Raising a lower bound a few operators at a time: 5 electrons in 4 orbitals of the radical C=[C]O with its C1–H5 bond stretched to 1.75 Å

The radical C₂H₃O (SMILES C=[C]O, with its heavy atoms numbered from the left), with its C1–H5 bond stretched from 1.07 to 1.75 Å. We keep 5 electrons in 4 localized ROHF/cc-pVDZ orbitals of the doublet, and freeze the other 18. Filled in the mean field: 1 = p(O), 2 = σ(C1–H5). Half filled: 3 = sp(C2). Empty: 4 = σ*(C1–H5).

Let a_p and b_p remove an up and a down electron from orbital p, and E_pq = a_p†a_q + b_p†b_q. Then H = Σ h_pq E_pq + ½ Σ (pq|rs) (E_pq E_rs − δ_qr E_ps) is defined by these rounded integrals, with h_pq = h_qp and (pq|rs) = (qp|rs) = (rs|pq). Any others are set to zero. That can drop small repulsion integrals, apart from their mean field, which we add to h. With that and the rounding, this H is only a model of the active space. Energies are in millihartree.
h11 = −1985, h22 = −1560, h33 = −1604, h44 = −1238, h12 = 23, h13 = −1, h14 = −7, h23 = −66, h24 = −115, h34 = 20
(11|11) = 726, (11|22) = 172, (11|33) = 347, (11|44) = 177, (22|22) = 498, (22|33) = 260, (22|44) = 502, (33|33) = 574, (33|44) = 271, (44|44) = 542
(13|13) = 18, (23|23) = 16, (24|24) = 156, (34|34) = 18
(11|12) = −4, (11|13) = 56, (11|14) = 7, (11|23) = 25, (11|24) = 29, (11|34) = −25, (22|12) = 6, (22|13) = −12, (22|14) = −5, (22|23) = −30, (22|24) = 9, (22|34) = 27, (33|12) = −8, (33|13) = −34, (33|14) = 8, (33|23) = 46, (33|24) = 41, (33|34) = −56, (44|12) = 5, (44|13) = −12, (44|14) = −5, (44|23) = −29, (44|24) = 14, (44|34) = 30
(12|23) = −2, (12|24) = −4, (12|34) = 2, (13|23) = −4, (13|34) = 5, (14|23) = 2, (14|24) = 4, (14|34) = −2, (23|24) = 24, (23|34) = −12, (24|34) = −23

E₀ is the lowest energy of this finite-basis H for 5 electrons with total spin 1/2. ⟨H⟩ is linear in the moments γ_pq = ⟨E_pq⟩ and Γ(pq|rs) = ⟨E_pq E_rs⟩ − δ_qr γ_ps, the spin-free one- and two-electron reduced density matrices (RDMs). As H is real, we can take the state to be real, with γ_pq = γ_qp and Γ(pq|rs) = Γ(rs|pq) = Γ(qp|sr). Minimizing ⟨H⟩ over all values of the moments that meet a chosen set of necessary conditions is a semidefinite program, and gives a lower bound (the variational 2-RDM method, or bootstrap).

Our operators are the excitations E_pq, the triplet excitations M_pq = √6 b_p†a_q, the singlet pairs S_pq = b_q a_p + b_p a_q, the triplet pairs T_pq = √6 a_q a_p, the hole pairs S† and T†, and c_p = √2 a_p and c†. The square roots only clear fractions. Averaging a state over all directions of its spin leaves γ and Γ unchanged, so we always do so, for trial states too. Then γ and Γ determine the averages of our operators' products. Normal ordering gives
⟨S_pq†S_rs⟩ = Γ(pr|qs) + Γ(ps|qr)
⟨T_pq†T_rs⟩ = Γ(pr|qs) − Γ(ps|qr)
For holes, add 2δ_pq w_rs + 2δ_rs w_pq − δ_ps w_rq − δ_rq w_ps to each Γ(pq|rs), where w = δ − γ.

The N-representability conditions that we impose are:
- Sum rules, two for the number of electrons and one for the total spin: Σ γ_pp = 5, Σ_r Γ(pq|rr) = 4γ_pq and Σ Γ(pq|qp) = −4.
- Box bounds: 0 ≤ γ_pp ≤ 2, 0 ≤ Γ(pp|qq) ≤ 4, and any other γ is within ±1 and Γ within ±2.
- ⟨A†A⟩ ≥ 0 for each single operator A above.
- The square O†O has ⟨O†O⟩ ≥ 0 for every real combination O of the operators in a chosen basis, so that their moment matrix ⟨A†B⟩ is positive semidefinite. It has a block for each type of operator, and the constant 1 counts as type E. Complete blocks give the P (S, T), Q (S†, T†) and G (E, M) conditions.

This H is small enough to diagonalize, so we do that first. To make a trial state, we take the main kets of the exact lowest state, and optimize and round their amplitudes. This trial state, which we don't normalize, gives an upper bound. In its kets, pq creates the singlet pair a_p†b_q† + a_q†b_p†, pp creates a_p†b_p†, and a lone p creates a_p†.
ψ = 100|11 22 3⟩ − 21|11 44 3⟩ + 5|11 33 4⟩ − 5|11 34 2⟩ − 4|11 44 2⟩ − 2|11 24 3⟩ + |12 44 3⟩
Its energy is U ≈ −5637.944, and its correlation energy, counted from its first ket, is 36. The orbitals hold 2.00, 1.91, 1.00 and 0.09 electrons. By the gap we mean U minus the lower bound, and by a gain or loss a rise or fall of the lower bound. We also solve with complete blocks beforehand, and use that bound and E₀ to judge our progress and decide when to stop.

We start with these operators in the basis:
Complete blocks: E, M, T
The bound is then −5642.18.

At each step we look for single operators or small groups that would rule out the current minimizer, and shortlist them, mainly by cheap estimates that use ψ. We try each candidate by solving again, and keep the one that raises the bound most per operator. Those that we show or work through are picked afterwards: the winner, and a sample that favours large gains and violations. Choices are made before rounding, and ties or very near ties are broken arbitrarily. Gains, losses and computed bounds follow from the rounded gaps, so a very small gain or loss shows as zero. Moments, matrix entries, weights and other diagnostics are each rounded from unrounded values, so they can disagree in the last digits, or show as zero when small. Numbers are computed in floating point unless they are called proved. Proved bounds are rounded outwards, and the windows between them come from the printed numbers, as do percentages. By the minimizer we mean the optimal moments, taken near their analytic centre if they aren't unique.

The dual solution is a certificate: it writes ⟨H⟩ as the bound plus nonnegative terms, such as weighted squares. A term's slack is its value in ψ, so the slacks add up to the gap and show where the bound, or ψ, falls short. In a tight certificate, an operator's square can therefore have a large weight only if the operator nearly annihilates ψ. A certificate's split into squares isn't unique, so squares that we quote in different places can come from different splits. If a square averages to −v at the minimizer, forcing it up to zero should raise the bound by about kv²/2, where k is its stiffness. A new operator often gains more than that, since it allows other squares too. One extra solve gives the stiffness of every square: 1/k = gᵀ(∇²Φ)⁻¹g, where g is the gradient of that average with respect to the independent moments, and Φ = −μ Σ log det is the interior-point solver's barrier, summed over the blocks and scalar inequalities, at the central path's point with μ = gap/200.

Step 1. The gap is 4.24. We try 22 candidates, and show 7.
Terms with most slack, taking at most one from each block: the square of M22 + 0.78 M34 + 0.74 M44 − 0.7 M23 + … with weight 8.2 has 2.4; the square of E24 + 0.29 E44 + 0.28 E22 − 0.56 + … with weight 178 has 0.6.
(a) The minimizer has Γ(23|23) = −0.20 (0.00 in ψ; coefficient 16 in ⟨H⟩, counting every term with this moment), Γ(34|34) = −0.20 (0.00 in ψ; coefficient 18 in ⟨H⟩), γ22 = 1.90, γ33 = 1.00, γ44 = 0.10, Γ(22|22) = 1.90, Γ(24|24) = −0.44, Γ(33|33) = 0.00 and Γ(44|44) = 0.10. For O = S33† + 0.9 S22† + 0.3 S44†,
⟨O†O⟩ = [4 − 4γ33 + 2Γ(33|33)] + 0.81[4 − 4γ22 + 2Γ(22|22)] + 0.09[4 − 4γ44 + 2Γ(44|44)] + 3.6Γ(23|23) + 1.2Γ(34|34) + 1.08Γ(24|24) = 0.00 + 0.16 + 0.34 − 0.72 − 0.24 − 0.48 = −0.94, against 0.061 in ψ.
Adding S22†, S33† and S44† would give the enlarged matrix the lowest eigenvalue −0.50, whose eigenvector's square has stiffness 25, which suggests a gain of 3.1. They gain 1.68.
(b) For O = S33 + 0.9 S44 + 0.3 S22,
⟨O†O⟩ = 2Γ(33|33) + 1.62Γ(44|44) + 0.18Γ(22|22) + 3.6Γ(34|34) + 1.2Γ(23|23) + 1.08Γ(24|24) = 0.00 + 0.16 + 0.34 − 0.72 − 0.24 − 0.48 = −0.94, against 0.062 in ψ.
Adding S22, S33 and S44 would give eigenvalue −0.49 and stiffness 27, so we expect 3.2. They gain 1.90.
(c) The minimizer has Γ(33|33) = 0.004. For O = S33 + 0.1 S22,
⟨O†O⟩ = 2Γ(33|33) + 0.02Γ(22|22) + 0.4Γ(23|23) = 0.008 + 0.038 − 0.080 = −0.034, against 0.048 in ψ.
Adding S22 and S33 would give eigenvalue −0.036 and stiffness 460, so we expect 0.30. They gain 0.27.
Gains from other candidates: S33 and S44 → 1.09; S11† and S33† → 0.25; S22† and S33† → 1.00; S33† and S44† → 0.43.
We keep S22, S33 and S44. To see why S44 and S22 go together, note that S44|11 44 3⟩ = S22|11 22 3⟩. These kets have amplitudes −21 and 100 in ψ, so they cancel in S44 + 0.21 S22. Its square averages to 0.0068 in ψ, against 0.17 for S44 alone. The new certificate has S22 in the square of S33 + 0.66 S44 + 0.22 S22, with weight 4.8, and its cross terms with S22 supply 4.2 of the coefficient 16 of Γ(23|23) in ⟨H⟩.

Step 2. The gap is 2.344. We try 22 candidates, and show 6.
Terms with most slack: the square of M22 − 0.93 M23 + 0.88 M13 + 0.88 M24 + … with weight 3.5 has 1.0.
(a) The minimizer has Γ(23|43) = −0.031 (0.002 in ψ; coefficient −24 in ⟨H⟩), Γ(22|44) = 0.01, Γ(24|42) = −0.01 and Γ(33|33) = 0.012. For O = S24 + 0.8 S33,
⟨O†O⟩ = [Γ(22|44) + Γ(24|42)] + 1.28Γ(33|33) + 3.2Γ(23|43) = 0.000 + 0.015 − 0.099 = −0.084, against 0.014 in ψ.
Adding S24 would give eigenvalue −0.060 and stiffness 390, so we expect 0.70. It gains 0.369.
(b) The minimizer has γ22 = 1.900, γ33 = 1.003, γ44 = 0.098, Γ(22|44) = 0.006 and Γ(24|42) = −0.006. For O = S24† + 0.9 S33†,
⟨O†O⟩ = [2 − γ22 − γ44 + Γ(22|44) + Γ(24|42)] + 0.81[4 − 4γ33 + 2Γ(33|33)] + 3.6Γ(23|43) = 0.002 + 0.010 − 0.112 = −0.100, against 0.014 in ψ.
Adding S24† and S33† would give eigenvalue −0.056 and stiffness 360, so we expect 0.56. They gain 0.340.
(c) The minimizer has Γ(23|23) = −0.136 (0.00 in ψ; coefficient 16 in ⟨H⟩), Γ(22|22) = 1.89, Γ(24|24) = −0.41, Γ(34|34) = 0.03 and Γ(44|44) = 0.10. For O = S22† + S33† + 0.2 S44†,
⟨O†O⟩ = [4 − 4γ22 + 2Γ(22|22)] + [4 − 4γ33 + 2Γ(33|33)] + 0.04[4 − 4γ44 + 2Γ(44|44)] + 4Γ(23|23) + 0.8Γ(24|24) + 0.8Γ(34|34) = 0.18 + 0.01 + 0.15 − 0.54 − 0.33 + 0.02 = −0.51, against 0.016 in ψ.
Adding S22†, S33† and S44† would give eigenvalue −0.25 and stiffness 33, so we expect 1.0. They gain 0.722.
Gains from other candidates: S34 → 0.262; S11† and S33† → 0.268; S22† and S33† → 0.539.
We keep S24, which takes a singlet pair from σ(C1–H5) and σ*(C1–H5). Since S24 takes an electron from the nearly empty σ*(C1–H5), it nearly annihilates ψ, and its square averages to only 0.0018 there. The new certificate has S24 in the square of S24 + 0.08 S33 + 0.04 S44 + …, with weight 69, and its cross terms with S24 supply 12 of the coefficient 28 of Γ(24|44) in ⟨H⟩.

Step 3. The gap is 1.975. We try 22 candidates, and show 5.
(a) The minimizer has Γ(23|23) = −0.15 (0.00 in ψ; coefficient 16 in ⟨H⟩). For A = S33† and B = S22†,
⟨A†A⟩ = 4 − 4γ33 + 2Γ(33|33) = 0.00
⟨A†B⟩ = 2Γ(23|23) = −0.30, ⟨B†B⟩ = 4 − 4γ22 + 2Γ(22|22) = 0.18
So O = A + 0.7B has ⟨O†O⟩ = −0.33, against 0.093 in ψ.
Adding S22† and S33† would give eigenvalue −0.22 and stiffness 47, so we expect 1.1. They gain 0.668.
(b) The minimizer has Γ(13|13) = −0.033 (0.000 in ψ; coefficient 18 in ⟨H⟩), γ11 = 1.998, γ33 = 1.006, Γ(11|11) = 1.997 and Γ(33|33) = 0.012. For O = S11† + S33†,
⟨O†O⟩ = [4 − 4γ11 + 2Γ(11|11)] + [4 − 4γ33 + 2Γ(33|33)] + 4Γ(13|13) = 0.002 + 0.000 − 0.132 = −0.130, against 0.006 in ψ.
Adding S11† and S33† would give eigenvalue −0.065 and stiffness 170, so we expect 0.36. They gain 0.300.
(c) The minimizer has Γ(23|23) = −0.15 (0.00 in ψ; coefficient 16 in ⟨H⟩), γ22 = 1.90, γ44 = 0.10, Γ(22|22) = 1.89, Γ(24|24) = −0.41, Γ(34|34) = 0.03 and Γ(44|44) = 0.09. For O = S22† + S33† + 0.2 S44†,
⟨O†O⟩ = [4 − 4γ22 + 2Γ(22|22)] + [4 − 4γ33 + 2Γ(33|33)] + 0.04[4 − 4γ44 + 2Γ(44|44)] + 4Γ(23|23) + 0.8Γ(24|24) + 0.8Γ(34|34) = 0.18 + 0.00 + 0.15 − 0.60 − 0.33 + 0.02 = −0.58, against 0.016 in ψ.
Adding S22†, S33† and S44† would give eigenvalue −0.28 and stiffness 49, so we expect 1.9. They gain 0.807.
Gains from other candidates: S23 → 0.210; S34 → 0.324.
We keep S22† and S33†.

Step 4. The gap is 1.307. We try 20 candidates, and show 8.
Slack in each block or other part of the certificate, leaving out any that rounds to zero: single operators 0.04, E 0.35, M 0.66, S 0.13, S† 0.13.
Terms with most slack: the square of M24 − 0.31 M22 + 0.29 M13 − 0.22 M42 + … with weight 54 has 0.28; the square of E13 − 0.32 E33 − 0.29 E44 + 0.9 + … with weight 134 has 0.18; the square of S33† + 0.24 S22† with weight 7.8 has 0.13.
(a) The minimizer has Γ(23|23) = −0.022 (0.000 in ψ; coefficient 16 in ⟨H⟩) and γ44 = 0.098 (0.093 in ψ). For A = S24†, B = S33† and C = S22†,
⟨A†A⟩ = 2 − γ22 − γ44 + Γ(22|44) + Γ(24|42) = 0
⟨A†B⟩ = 2Γ(23|43) = 0.0001, ⟨B†B⟩ = 4 − 4γ33 + 2Γ(33|33) = 0.0106
⟨A†C⟩ = −2γ24 + 2Γ(22|24) = 0.0050, ⟨B†C⟩ = 2Γ(23|23) = −0.0445, ⟨C†C⟩ = 4 − 4γ22 + 2Γ(22|22) = 0.186
So O = A − 0.9B − 0.2C has ⟨O†O⟩ = −0.0022, against 0.0060 in ψ.
Adding S24† would give eigenvalue −0.0013 and stiffness 4600, so we expect 0.004. It gains 0.010.
(b) The minimizer has Γ(23|23) = −0.022 (0.000 in ψ; coefficient 16 in ⟨H⟩), γ22 = 1.902, γ33 = 1.001, γ44 = 0.10, Γ(22|22) = 1.897, Γ(24|24) = −0.409, Γ(33|33) = 0.008, Γ(34|34) = −0.002 and Γ(44|44) = 0.09. For O = S22† + S33† + 0.2 S44†,
⟨O†O⟩ = [4 − 4γ22 + 2Γ(22|22)] + [4 − 4γ33 + 2Γ(33|33)] + 0.04[4 − 4γ44 + 2Γ(44|44)] + 4Γ(23|23) + 0.8Γ(24|24) + 0.8Γ(34|34) = 0.186 + 0.012 + 0.151 − 0.088 − 0.327 − 0.002 = −0.068, against 0.016 in ψ.
Adding S44† would give eigenvalue −0.034 and stiffness 930, so we expect 0.54. It gains 0.139.
(c) The minimizer has Γ(13|13) = −0.029 (0.000 in ψ; coefficient 18 in ⟨H⟩). For A = S11† and B = S33†,
⟨A†A⟩ = 4 − 4γ11 + 2Γ(11|11) = 0
⟨A†B⟩ = 2Γ(13|13) = −0.058, ⟨B†B⟩ = 4 − 4γ33 + 2Γ(33|33) = 0.01
So O = A + 0.9B has ⟨O†O⟩ = −0.10, against 0.005 in ψ.
Adding S11† would give eigenvalue −0.057 and stiffness 170, so we expect 0.28. It gains 0.259.
Gains from other candidates: S34 → 0.116; S23† → 0.074; T13†, T14† and T24† → 0.011; T13† and T24† → 0.008; T13†, T24† and T34† → 0.013.
We keep S11†, which puts a singlet pair into p(O). Since S11† puts an electron into the nearly full p(O), it nearly annihilates ψ, and its square averages to about 0 there. The new certificate has S11† in the square of S11† + 0.04 S33† + …, with weight 100, and its cross terms with S11† supply 17 of the coefficient 18 of Γ(13|13) in ⟨H⟩.

Step 5. The gap is 1.048. We try 18 candidates, and show 7.
(a) The minimizer has Γ(14|32) = 0.0029 (0.0005 in ψ; coefficient 4 in ⟨H⟩) and γ44 = 0.098 (0.093 in ψ). For A = T13† and B = T24†,
⟨A†A⟩ = 6 − 3γ11 − 3γ33 + Γ(11|33) − Γ(13|31) = 0
⟨A†B⟩ = Γ(12|34) − Γ(14|32) = −0.0043, ⟨B†B⟩ = 6 − 3γ22 − 3γ44 + Γ(22|44) − Γ(24|42) = 0.014
So O = A + 0.3B has ⟨O†O⟩ = −0.0013, against 0.00071 in ψ.
Adding T13† and T24† would give eigenvalue −0.0012 and stiffness 2500, so we expect 0.002. They gain 0.006.
(b) The minimizer has Γ(13|23) = 0.009 (0.000 in ψ; coefficient −8 in ⟨H⟩). For A = S12† and B = S33†,
⟨A†A⟩ = 2 − γ11 − γ22 + Γ(11|22) + Γ(12|21) = 0.000
⟨A†B⟩ = 2Γ(13|23) = 0.017, ⟨B†B⟩ = 4 − 4γ33 + 2Γ(33|33) = 0.010
So O = A − 0.8B has ⟨O†O⟩ = −0.021, against 0.0043 in ψ.
Adding S12† would give eigenvalue −0.018 and stiffness 170, so we expect 0.028. It gains 0.035.
(c) The minimizer has Γ(23|23) = −0.022 (0.000 in ψ; coefficient 16 in ⟨H⟩) and Γ(23|33) = 0.029 (0.003 in ψ; coefficient 92 in ⟨H⟩). For A = S33, B = S44, C = S22 and D = S23,
⟨A†A⟩ = 2Γ(33|33) = 0.012
⟨A†B⟩ = 2Γ(34|34) = −0.0022, ⟨B†B⟩ = 2Γ(44|44) = 0.188
⟨A†C⟩ = 2Γ(23|23) = −0.044, ⟨B†C⟩ = 2Γ(24|24) = −0.818, ⟨C†C⟩ = 2Γ(22|22) = 3.79
⟨A†D⟩ = 2Γ(23|33) = 0.057, ⟨B†D⟩ = 2Γ(24|34) = 0.055, ⟨C†D⟩ = 2Γ(22|23) = 0.05, ⟨D†D⟩ = Γ(22|33) + Γ(23|32) = 0.94
So O = A + B + 0.2C − 0.13D has ⟨O†O⟩ = −0.013, against 0.011 in ψ.
Adding S23 would give eigenvalue −0.0086 and stiffness 3000, so we expect 0.11. It gains 0.103.
Gains from other candidates: S34 → 0.158; S23† → 0.074; S34† → 0.024; S44† → 0.135.
We keep S34, which takes a singlet pair from sp(C2) and σ*(C1–H5).

Step 6. The gap is 0.890. We try 17 candidates, and show 8.
Slack by part: single operators 0.03, E 0.27, M 0.38, S 0.09, S† 0.12.
Terms with most slack: the square of M24 − 0.24 M22 − 0.21 M42 + 0.19 M13 + … with weight 65 has 0.26; the square of E22 + E44 − 0.6 E24 − 2.08 + … with weight 165 has 0.18.
(a) The minimizer has Γ(22|34) = 0.04 (0.00 in ψ; coefficient 54 in ⟨H⟩) and Γ(24|24) = −0.409 (−0.399 in ψ; coefficient 156 in ⟨H⟩). For A = S24, B = S44, C = S22 and D = S23,
⟨A†A⟩ = Γ(22|44) + Γ(24|42) = 0.00050
⟨A†B⟩ = 2Γ(24|44) = −0.00347, ⟨B†B⟩ = 2Γ(44|44) = 0.1847
⟨A†C⟩ = 2Γ(22|24) = 0.0131, ⟨B†C⟩ = 2Γ(24|24) = −0.8184, ⟨C†C⟩ = 2Γ(22|22) = 3.801
⟨A†D⟩ = Γ(22|34) + Γ(23|42) = 0.0213, ⟨B†D⟩ = 2Γ(24|34) = 0.053, ⟨C†D⟩ = 2Γ(22|23) = 0.052, ⟨D†D⟩ = Γ(22|33) + Γ(23|32) = 0.94
So O = A + 0.4B + 0.09C − 0.05D has ⟨O†O⟩ = −0.00087, against 0.0023 in ψ.
Adding S23 would give eigenvalue −0.0011 and stiffness 8400, so we expect 0.005. It gains 0.023.
(b) The minimizer has Γ(23|23) = −0.023 (0.000 in ψ; coefficient 16 in ⟨H⟩), γ22 = 1.903, γ33 = 1.000, γ44 = 0.10, Γ(22|22) = 1.900, Γ(24|24) = −0.409, Γ(33|33) = 0.006, Γ(34|34) = 0.004 and Γ(44|44) = 0.09. For O = S22† + S33† + 0.2 S44†,
⟨O†O⟩ = [4 − 4γ22 + 2Γ(22|22)] + [4 − 4γ33 + 2Γ(33|33)] + 0.04[4 − 4γ44 + 2Γ(44|44)] + 4Γ(23|23) + 0.8Γ(24|24) + 0.8Γ(34|34) = 0.188 + 0.012 + 0.151 − 0.092 − 0.327 + 0.003 = −0.065, against 0.016 in ψ.
Adding S44† would give eigenvalue −0.032 and stiffness 1400, so we expect 0.72. It gains 0.126.
Gains from other candidates: S12† → 0.042; S14† → 0.004; S23† → 0.089; S24† → 0.083; T13† and T24† → 0.007; T13†, T24† and T34† → 0.012.
We keep S44†, which puts a singlet pair into σ*(C1–H5). Note that S22†|11 44 3⟩ = S44†|11 22 3⟩. These kets have amplitudes −21 and 100 in ψ, so they cancel in S22† + 0.21 S44†. Its square averages to 0.010 in ψ, against 0.18 for S22† alone. The new certificate has S44† in the square of S33† + 0.9 S22† + 0.19 S44† − 0.05 S11†, with weight 2.4.

Step 7. The gap is 0.764. We try 16 candidates, and show 9.
(a) The minimizer has Γ(23|23) = −0.006 (0.000 in ψ; coefficient 16 in ⟨H⟩) and γ34 = 0.031 (0.013 in ψ; coefficient 40 in ⟨H⟩). For A = S22†, B = S33†, C = S44† and D = S34†,
⟨A†A⟩ = 4 − 4γ22 + 2Γ(22|22) = 0.1887
⟨A†B⟩ = 2Γ(23|23) = −0.0116, ⟨B†B⟩ = 4 − 4γ33 + 2Γ(33|33) = 0.0105
⟨A†C⟩ = 2Γ(24|24) = −0.816, ⟨B†C⟩ = 2Γ(34|34) = 0.000, ⟨C†C⟩ = 4 − 4γ44 + 2Γ(44|44) = 3.80
⟨A†D⟩ = 2Γ(23|24) = −0.063, ⟨B†D⟩ = −2γ34 + 2Γ(33|34) = −0.036, ⟨C†D⟩ = −2γ34 + 2Γ(34|44) = −0.05, ⟨D†D⟩ = 2 − γ33 − γ44 + Γ(33|44) + Γ(34|43) = 0.96
So O = A + B + 0.2C + 0.1D has ⟨O†O⟩ = −0.011, against 0.0053 in ψ.
Adding S34† would give eigenvalue −0.0061 and stiffness 3200, so we expect 0.060. It gains 0.027.
(b) For A = T13† and B = T23†,
⟨A†A⟩ = 6 − 3γ11 − 3γ33 + Γ(11|33) − Γ(13|31) = 0
⟨A†B⟩ = −3γ12 + Γ(12|33) − Γ(13|32) = 0.0080, ⟨B†B⟩ = 6 − 3γ22 − 3γ33 + Γ(22|33) − Γ(23|32) = 0.15
So O = A − 0.06B has ⟨O†O⟩ = −0.00042, against 0.000046 in ψ.
Adding T13† and T23† would give eigenvalue −0.00044 and stiffness 170000, so we expect 0.016. They gain 0.019.
Gains from other candidates: S13 → 0.010; S23 → 0.024; S12† → 0.038; S23† → 0.027; S24† → 0.058; T13† and T14† → 0.009; T13†, T24† and T34† → 0.012.
We keep S24†, which puts a singlet pair into σ(C1–H5) and σ*(C1–H5).

With 10 operators added, the bound is −5638.650 and the gap is 0.706. We stop here, because little is left to gain in this way.

To judge what completing one block would gain, we can add up kv²/2 over the negative eigenvectors that it would have at the last minimizer:
block | lowest eigenvalue | Σ kv²/2 | gain
S | −0.0023 | 0.007 | 0.033
S† | −0.018 | 0.044 | 0.142
T† | −0.0022 | 0.003 | 0.061
Completing every block, which gives all of P, Q and G, would leave a gap of 0.416. Adding the T1 and T2 conditions as well, ⟨O†O + OO†⟩ ≥ 0 for every cubic O, would leave 0.111.

A cheaper search takes the candidate with the highest score per operator at each step, without trying the others. Let −v be the lowest eigenvalue that the candidate's block would have at the minimizer, and s the average in ψ of that eigenvector's square. To offset the factors √6, we divide the violations in blocks M, T and T† by 3 before comparing them. From the same start, each score picks up to 10 operators, and stops sooner if it finds no candidate that fits. These are its picks, and the gap after each:
By the violation v: S22†, S33† and S44† → 2.558; S33 and S44 → 1.907; S24 → 1.388; S11† → 1.110; S22 → 0.913; S12† → 0.881; S34 → 0.726.
By the relative violation v/(v + s): S11† and S14† → 4.23; S33† → 3.98; S13† → 3.98; S22† → 2.980; S44† → 2.302; S24† → 1.822; S12† → 1.787; S23† → 1.505; S34† → 1.373.
By their product v²/(v + s): S22†, S33† and S44† → 2.558; S22, S33 and S44 → 1.622; S24† → 1.189; S11† → 0.933; S12† → 0.902; S23† → 0.733.
By the estimate kv²/2, capped at gap × v/(v + s): S22, S33 and S44 → 2.344; S24 → 1.975; S22†, S33† and S44† → 1.168; S11† → 0.913; S34 → 0.764; S34† → 0.737.
The search above left 0.706 after 10 operators.

The sum-of-squares certificate for the conditions that we chose, rounded to rational numbers and verified in exact arithmetic, proves E₀ ≥ −5638.651. These are some of its main squares:
weight | operator | slack
258 | E44 + 0.99 E22 + 0.27 E34 − 1.98 + … | 0.11
112 | E24 + 0.22 E42 + 0.13 E23 + 0.05 E33 + … | 0.07
92 | S24 + 0.15 S33 − 0.13 S34 + 0.08 S44 + … | 0.09
78 | M24 − 0.24 M22 − 0.22 M42 − 0.14 M44 + … | 0.23
35 | S24† − 0.31 S33† − 0.2 S22† − 0.04 S44† | 0.04
8.3 | S33 − 0.44 S34 + 0.21 S44 + 0.04 S22 | 0.005
The sum E22 + E44 counts the electrons in σ(C1–H5) and σ*(C1–H5) together, and that number fluctuates much less than its parts: its variance is 0.0041 in ψ, against 0.17 for E44 alone.

With the trial state, we have proved −5638.651 ≤ E₀ ≤ −5637.944, a window of 0.707, or 2.0% of ψ's correlation energy. Our earlier diagonalization gave E₀ ≈ −5638.055, so the lower bound is off by 0.596 and the upper by 0.111.